Seven quantum particles joined as a network of 12 bonds: bounds from springs

Seven distinguishable particles of mass 1 move in the two-dimensional continuum at zero total momentum. They are bonded along 12, 14, 16, 23, 25, 26, 34, 35, 36, 45, 56, 67, and H = Σpᵢ²/2mᵢ + Σ_bonds v(r), with ħ = 1. Bound the ground-state energy E for v = −1/r and v = r⁶.

Bounds are rounded outwards (lower ones down, upper ones up), and the constants in their formulas in the safe direction. Percentages come from the printed numbers.

If the kinetic energy is at least Σap², with each p conjugate to its bond, then E is at least the sum of the lowest levels e(a) of ap² + v. The naive split divides each particle's 1/2m equally among its bonds. Any springs kr²/2 on the bonds give a split that wastes nothing: if their ground state has ⟨r²⟩ = D on a bond, then a = kD²/2 and p = Σₗ⟨rₗ·r⟩pₗ/⟨r²⟩ (optimized Hall–Post). In the tables D, a and e are rounded down in turn, and sums count each bond of a row. For k = 1 the normal modes' z = ω² solve (z − 3)(z − 5)(z⁴ − 16z³ + 87z² − 180z + 105) = 0, and are 0.943, 3, 3.17, 5, 5.48, 6.40, so Σω = ΣD ≈ 11.59.
bonds | naive a | D | a
12 | 1/6 + 1/8 = 7/24 | 0.97688 | 0.47714
14 | 1/6 + 1/6 = 1/3 | 1.04147 | 0.54232
16 | 1/6 + 1/10 = 4/15 | 0.95690 | 0.45782
23, 25 | 1/8 + 1/8 = 1/4 | 0.91181 | 0.41569
26 | 1/8 + 1/10 = 9/40 | 0.87522 | 0.38300
34, 45 | 1/8 + 1/6 = 7/24 | 0.97640 | 0.47667
35 | 1/8 + 1/8 = 1/4 | 0.89442 | 0.39999
36, 56 | 1/8 + 1/10 = 9/40 | 0.89183 | 0.39768
67 | 1/10 + 1/2 = 3/5 | 1.28698 | 0.82815

For v = −1/r, scaling gives e(a) = −1/a. The best springs obey k ∝ 1/D^(3/2), solved by iteration (0.06 s) and rounded.
bond | naive e | e at k = 1 | tuned k | D | a | e
12 | −3.429 | −2.096 | 0.76 | 1.0993 | 0.4592 | −2.178
14 | −3.000 | −1.844 | 0.63 | 1.2451 | 0.4883 | −2.048
16 | −3.750 | −2.185 | 0.77 | 1.0896 | 0.4570 | −2.189
23 (×2) | −4.000 | −2.406 | 0.96 | 0.9443 | 0.4280 | −2.337
26 | −4.445 | −2.611 | 1 | 0.9168 | 0.4202 | −2.380
34 (×2) | −3.429 | −2.098 | 0.76 | 1.1009 | 0.4605 | −2.172
35 | −4.000 | −2.501 | 0.98 | 0.9274 | 0.4214 | −2.374
36 (×2) | −4.445 | −2.515 | 0.97 | 0.9353 | 0.4242 | −2.358
67 | −1.667 | −1.208 | 0.19 | 2.7721 | 0.7300 | −1.370
Summing over bonds gives E ≥ −44.039 (naive), −26.483 (k = 1) and −26.273 (tuned k). Parabolas α + 1.69 kr²/2 that touch v lie above it, so envelope theory gives Σα + Σω ≤ −19.711 + 10.113 × √1.69, and E ≤ −6.564. A Gaussian with variances sD has ⟨H⟩ ≤ 2.5282/s − 14.442/√s, so E ≤ −20.624 at s = 0.123. Write it as exp(−ρ²/4s). Any function of this hyperradius ρ sees at most −0.84274∇² − 46.823/ρ in 12 dimensions, the operator that reproduces those terms, so E ≤ −21.500.
Thus −26.273 ≤ E ≤ −21.500. Relative to the best upper bound, the three splits fall short by 105%, 23% and 22%, and the envelope misses by 69%. Tuning the springs closes 4% of the gap left at k = 1.

For v = r⁶, scaling gives e(a) ≥ 2.60938 a^(3/4). The best springs obey k ∝ D², solved by iteration (0.06 s) and rounded.
bond | naive e | e at k = 1 | tuned k | D | a | e
12 | 1.035 | 1.4980 | 0.76 | 1.13481 | 0.48936 | 1.5267
14 | 1.144 | 1.6490 | 0.81 | 1.18071 | 0.56460 | 1.6995
16 | 0.968 | 1.4523 | 0.73 | 1.11589 | 0.45450 | 1.4444
23 (×2) | 0.922 | 1.3508 | 0.7 | 1.09024 | 0.41601 | 1.3516
26 | 0.852 | 1.2703 | 0.65 | 1.05258 | 0.36007 | 1.2129
34 (×2) | 1.035 | 1.4969 | 0.75 | 1.13515 | 0.48321 | 1.5123
35 | 0.922 | 1.3124 | 0.68 | 1.07211 | 0.39080 | 1.2897
36 (×2) | 0.852 | 1.3067 | 0.67 | 1.07107 | 0.38430 | 1.2736
67 | 1.778 | 2.2652 | 1 | 1.30611 | 0.85296 | 2.3159
Summing over bonds gives E ≥ 12.317 (naive), 17.7560 (k = 1) and 17.7641 (tuned k). Parabolas α + 3.2 kr²/2 that touch v lie below it, so envelope theory gives Σα + Σω ≥ −5.973 + 10.017 × √3.2, and E ≥ 11.945. A Gaussian with variances sD has ⟨H⟩ ≤ 2.5043/s + 820.72 s³, so E ≤ 18.698 at s = 0.179. Functions of its hyperradius see at most −0.83477∇² + 0.30533 ρ⁶ in 12 dimensions, so E ≤ 18.383.
Thus 17.7641 ≤ E ≤ 18.383. Relative to the best upper bound, the three splits fall short by 33%, 3.4% and 3.4%, and the envelope misses by 35%. Tuning the springs closes 1% of the gap left at k = 1.